Glauber dynamics of a lattice gas on the diamond chain

Every site of the diamond chain (each hub site has 4 slanted bonds; each side site has 2 slanted bonds and 1 vertical bond) has a particle (●) or none (○). A configuration's weight has a factor 1/3 per slanted bond with both ends occupied, 1/4 per vertical bond with both ends occupied and 3 per particle on hub sites. At rate 1 each site is redrawn given the rest. Bound the generator's least nonzero decay rate Δ, for all large periodic systems whose length is a multiple of 6 cells.

All bounds and ranges are rounded outwards (lower limits down, upper ones up). The percentage width comes from the printed bounds.

Dobrushin's bound. A one-site difference between two coupled copies heals at rate 1. It spreads to a neighbour no faster than its influence, the total variation by which it changes that neighbour's law. So Δ ≥ 1 − Σ influence. Throughout, outside neighbours are treated as independent, even if shared or adjacent, which only adds cases. A site's law, as one neighbour (the partner) changes, with one row for each value of its odds:
other neighbours | odds ●:○ without the partner | P(●) if the partner is ●, ○ | influence
hub site, slanted bond:
slanted ●●● | 1:9 | 1/28, 1/10 | 9/140
slanted ●●○ | 1:3 | 1/10, 1/4 | 3/20
slanted ●○○ | 1:1 | 1/4, 1/2 | 1/4
slanted ○○○ | 3:1 | 1/2, 3/4 | 1/4
side site, slanted bond:
slanted ●, vertical ● | 1:12 | 1/37, 1/13 | 24/481
slanted ●, vertical ○ | 1:3 | 1/10, 1/4 | 3/20
slanted ○, vertical ● | 1:4 | 1/13, 1/5 | 8/65
slanted ○, vertical ○ | 1:1 | 1/4, 1/2 | 1/4
side site, vertical bond:
slanted ●● | 1:9 | 1/37, 1/10 | 27/370
slanted ●○ | 1:3 | 1/13, 1/4 | 9/52
slanted ○○ | 1:1 | 1/5, 1/2 | 3/10
Here weighting hub and side sites 8:7 multiplies each term by the neighbour's weight over the site's, and 1 − max((7/2)·1/4, (16/7)·1/4 + 1·0.3) gives Δ ≥ 1/8.

Pairs. Minus the generator is a sum H of projectors hₓ = 1 − (conditional average over site x), which commute unless adjacent, so H² ≥ H + Σ{h,h′} over bonds. Also {h,h′} ≥ −c(th + h′/t) for any t > 0, with c the two sites' maximal correlation given the rest. The largest distinct values:
bond | their odds without each other | joint weights | c²
slanted | 1:1, 1:1 | [[1,3], [3,3]] | 6²/(4·6·4·6) = 1/16
vertical | 1:1, 1:1 | [[1,4], [4,4]] | 12²/(5·8·5·8) = 9/100
So the largest c on each bond equals the largest influence, and this gains nothing on Dobrushin.

The coefficient of h may depend on the other sites, which h leaves alone. An exact check shows {h,h′} + ah + a′h′ ≥ 0 with these a, listed by the site's odds without its partner, for partner ●, ○:
hub site, slanted bond: 1:9 → 0.19, 0.06; 1:3 → 0.23, 0.13; 1:1 → 0.24, 0.19; 3:1 → 0.17, 0.19
side site, slanted bond: 1:12 → 0.16, 0.05; 1:3 → 0.34, 0.15; 1:4 → 0.27, 0.13; 1:1 → 0.44, 0.25
side site, vertical bond: 1:9 → 0.42, 0.07; 1:3 → 0.41, 0.15; 1:1 → 0.49, 0.23
Over its bonds, a site's a add up, for example, to 2·0.13 + 2·0.24 = 0.74 amid slanted ●●○○ (hub); 3·0.19 + 0.17 = 0.74 amid slanted ●○○○ (hub); 4·0.19 = 0.76 amid slanted ○○○○ (hub); 2·0.34 + 0.07 = 0.75 amid slanted ●●, vertical ○ (side); 0.15 + 0.44 + 0.15 = 0.74 amid slanted ●○, vertical ○ (side); 2·0.13 + 0.49 = 0.75 amid slanted ○○, vertical ● (side); 2·0.25 + 0.23 = 0.73 amid slanted ○○, vertical ○ (side). The largest possible sum is 0.76, so Δ ≥ 0.24.

Clusters. A semidefinite program shares the products in H² among the bonds and the connected sets of k sites, so that each set's Σb{h,h′} + Σah is ≥ 0 for every boundary. Then Δ ≥ 1 − Σa, summed over the sets that contain a site.
k | shapes | boundary cases | Δ ≥ (each a constant) | Δ ≥ (each a depends on the neighbours) | unknowns in the latter | seconds
2 | 2 | 22 | 0.127 | 0.275 | 22 | 0.05
3 | 3 | 81 | 0.455 | 0.498 | 76 | 0.2
4 | 3 | 148 | 0.505 | 0.507 | 114 | 1
5 | 5 | 364 | 0.506 | 0.5093 | 189 | 24
Without the positive products of non-neighbours, k = 5 gives 0.501.

Upper bound. Δ ≤ ⟨H²⟩/⟨H⟩ for any test function. Take Σεₓuₓ, with u = 1, 0 on ●, ○ and ε changing sign across slanted bonds only, of size 3:2 on hub and side sites. With dₓ = hₓuₓ, the ratio is 1 + 2Σ_bonds Re(ε*ε′)⟨dd′⟩/Σ_sites |ε|²⟨d²⟩. Each average lies between its extremes over all boundary conditions of a surrounding patch:
patch | ⟨d²⟩ hub | ⟨d²⟩ side | ⟨dd′⟩ slanted | ⟨dd′⟩ vertical | Δ ≤
6 sites (0.01 s) | 0.208 to 0.214 | 0.139 to 0.18 | 0.0341 to 0.0424 | 0.0252 to 0.0429 | 0.616
10 sites (0.03 s) | 0.2108 to 0.2113 | 0.149 to 0.156 | 0.036 to 0.0367 | 0.0293 to 0.0319 | 0.533
14 sites (0.07 s) | 0.21112 to 0.21118 | 0.1504 to 0.1514 | 0.036 to 0.0365 | 0.0297 to 0.0302 | 0.523
20 sites (1 s) | 0.211158 to 0.211163 | 0.15085 to 0.15094 | 0.03614 to 0.03619 | 0.02994 to 0.02998 | 0.5191
Per cell, the last is 1 + (−48·0.03614 + 8·0.02998)/(9·0.211163 + 8·0.15094). So 0.5093 ≤ Δ ≤ 0.5191, a width of 1.9% of the upper bound.